Two-dimensional H in a cavity of radius 0.4 and in an electric field of 40: finding a lower bound with a short, complete proof

An electron moves in the xz plane at distance r from a nucleus of charge 1 fixed at the origin. An electric field of 40 is parallel to z. A hard wall confines it to r ≤ 0.4. E is the ground-state energy. In atomic units
  H = −∇²/2 + V, with V = 40z − 1/r.
A large variational calculation gives a computed E, which guides the searches but is not used in the proofs. The task is to prove a lower bound without a basis set, and to find an upper bound.

The configurations are |z| ≤ r with r ≤ 0.4. The lowest state is unique and has no nodes, so it is a function of r and z. With Δ = ∇²,
  |∇r|² = 1, |∇z|² = 1, ∇r·∇z = z/r, Δr = 1/r, Δz = 0.

The local energy of φ = exp(−S) is
  W = Hφ/φ = V + ΔS/2 − |∇S|²/2.
For any state ψ of this form, integration by parts gives ⟨ψ|H − W|ψ⟩ = ∫|∇ψ − ψ∇φ/φ|²/2 ≥ 0, so E ≥ inf W (Barta's inequality). Here S must be finite inside the region. It may have cusps, but no kink across a line, which would add a delta function to W. To be checked by hand, the proof must be short, so allow at most 20 terms in the numerator of W minus a constant, as one fraction in r and z. Limits are for ε → 0⁺. Proved bounds are rounded outwards.

A beam search adds simple terms to S one at a time, within that limit, with constants sized from the variational calculation. At each step it keeps up to three forms of S, judged by their gap to the computed E and the length of the numerator, and in all it tries about 45. The steps below retrace the start of the winning form, and show in hindsight that all but the last fall short of the final bound. Each new term is compared with others that are picked afterwards, from those that do clearly worse, or from the best few of those that are too long for the search.

Start with S = αr + βz + γ ln(0.4 − r), for which
  W = (α − 2)/(2r) − β²/2 + 40z − γ/(2r(0.4 − r)) − γ/(2(0.4 − r)²) − (α − γ/(0.4 − r))²/2 − βz(α − γ/(0.4 − r))/r.
A search over simple configurations finds a few that bound inf W from above.
  At r = 0.4 − ε, z = 0.2 − ε (at the wall, at 60° to +z), ε²W tends to C₁ = −γ²/2 − γ/2, which must not be negative.
  At r = 0.2, z = −0.2 (along −z), W is W₁ = −α²/2 + αβ + 5αγ − β²/2 − 5βγ − 25γ²/2 + 5α/2 − 25γ − 13.
  At r = 0.1, z = 0.1 (along +z), W is W₂ = −α²/2 − αβ + 10αγ/3 − β²/2 + 10βγ/3 − 50γ²/9 + 5α − 200γ/9 − 6.
So inf W ≤ W₁/2 + W₂/2 + 14C₁ = −α²/2 + 25αγ/6 − β²/2 − 5βγ/6 − 577γ²/36 + 15α/4 − 551γ/18 − 19/2, which is concave. Whatever the coefficients, that is at most 5.6.

Some candidates for a term δf, with all the coefficients optimized (computed):
  f | terms in the numerator | best δ | inf W
  z³ | 17 | −2.5 | 5.22
  z/(0.1 + r)² | 26 | −0.0044 | 5.24
  r² | 10 | 1.9 | 6.05
  ln(0.05 + r²) | 16 | 0.14 | 5.88
Another candidate within the limit, ln(0.3 + r), does better at this step. But the winning form has f = r², for which Δf = 4, so that S = αr + βz + γ ln(0.4 − r) + δr².
The winning form has two more terms, r²z and rz, which raise inf W to about 7.828 (computed). But no short proof is found beyond this step, so stop here.
This step's optimum has α ≈ −0.214, β ≈ 1.34, γ ≈ −0.928 and δ ≈ 1.88. To leave room to round the coefficients, aim for E ≥ 5.8.

Round the coefficients to fractions one at a time, optimizing the rest again. Repeat with larger denominators, and keep the shortest proof found. With S = −r/10 + 7z/5 − 9 ln(0.4 − r)/10 + 19r²/10,
  ∂S/∂r = −1/10 + 19r/5 + 9/(10(0.4 − r)) = (43 + 81r − 190r²)/(10(2 − 5r))
  ∂S/∂z = 7/5
  ΔS = −1/(10r) + 38/5 + 9/(10r(0.4 − r)) + 9/(10(0.4 − r)²)
Multiply W − 5.8 by D = 200r(2 − 5r)², which is positive, one part at a time:
  D(V − 5.8) = −800 − 640r + 18200r² + 32000rz − 29000r³ − 160000r²z + 200000r³z
  DΔS/2 = 860 + 3240r − 15450r² + 19000r³
  D|∇S|²/2 = r(43 + 81r − 190r²)² + 28z(2 − 5r)(43 + 81r − 190r²) + 196r(2 − 5r)²
    = 2633r + 2408z + 3046r² − 1484rz − 4879r³ − 21980r²z − 30780r⁴ + 26600r³z + 36100r⁵
  N = D(W − 5.8) = 60 − 33r − 2408z − 296r² + 33484rz − 5121r³ − 138020r²z + 30780r⁴ + 173400r³z − 36100r⁵
Put r = 2/5 − 2v/5 and z = −2/5 + 2v/5 + 4w/5 − 4vw/5, with 0 ≤ v ≤ 1 and 0 ≤ w ≤ 1. Then
  125N = 11250 + 99450v − 686408v² − 252000vw + 1224424v³ + 1372960v²w − 687424v⁴ − 2230720v³w + 46208v⁵ + 1109760v⁴w
    = 2(1 − w)N₁ + 2wN₂
  N₁ = 5625 + 49725v − 343204v² + 612212v³ − 343712v⁴ + 23104v⁵
    Its terms come closest to cancelling near v = 0.51, so try simple squares, including some that are small there, and choose among them by linear programming:
    = (1 − 2v)²(1 − v)(5625 + 73054v) + 4v³(1 − v)(580 + 219v) + 4796v(1 − v)⁵ + 1046v²(1 − v²)² + 3750v⁶
  N₂ = 5625 − 76275v + 343276v² − 503148v³ + 211168v⁴ + 23104v⁵
    Its terms come closest to cancelling near v = 0.87, so try simple squares, including some that are small there, and choose among them by linear programming:
    = 10(14 + v)(6 − 43v + 42v²)² + 400(1 − 6v + 5v²)² + 725v(1 − v) + (1 − v)²(185 + 50v + 1256v² + 5464v³)
In the final forms, every term is a product of squares and of factors that are nonnegative in the allowed ranges, so W ≥ 5.8 everywhere, and E ≥ 5.8.

For an upper bound, try ψ = P, with P equal to (0.4 − r) times a polynomial. With the parameters optimized (computed), a constant polynomial gives 8.75.
For one more term in it, eight candidates are tried. The best, and a few of those that do clearly worse, would give:
  r²: 8.70
  rz²: 8.71
  r²z: 8.49
  z: 7.99
Keep z.

Take S = 0 and P = (1 − z)(0.4 − r). By the variational principle E ≤ ⟨WP² + |∇P|²/2⟩/⟨P²⟩, where ⟨X⟩ is the mean of X over the allowed region. Here
  W = V + ΔS/2 − |∇S|²/2 = 40z − 1/r
  P² = 4/25 − 4r/5 − 8z/25 + r² + 8rz/5 + 4z²/25 − 2r²z − 4rz²/5 + r²z²
  |∇P|²/2 = 29/50 + 2z/(5r) − 2r/5 − 2z²/(5r) − 2z + r²/2 + 3z²/2
Averaged over directions, z → 0, z² → r²/2 and z³ → 0. The radial integral has the weight r, with r from 0 to 0.4. Every integrand is then a polynomial.
With the exact means, ⟨P²⟩ = 254/9375 and ⟨WP² + |∇P|²/2⟩ = 407/1875, which proves E ≤ 8.02.

Together, 5.8 ≤ E ≤ 8.02, a window of 2.22.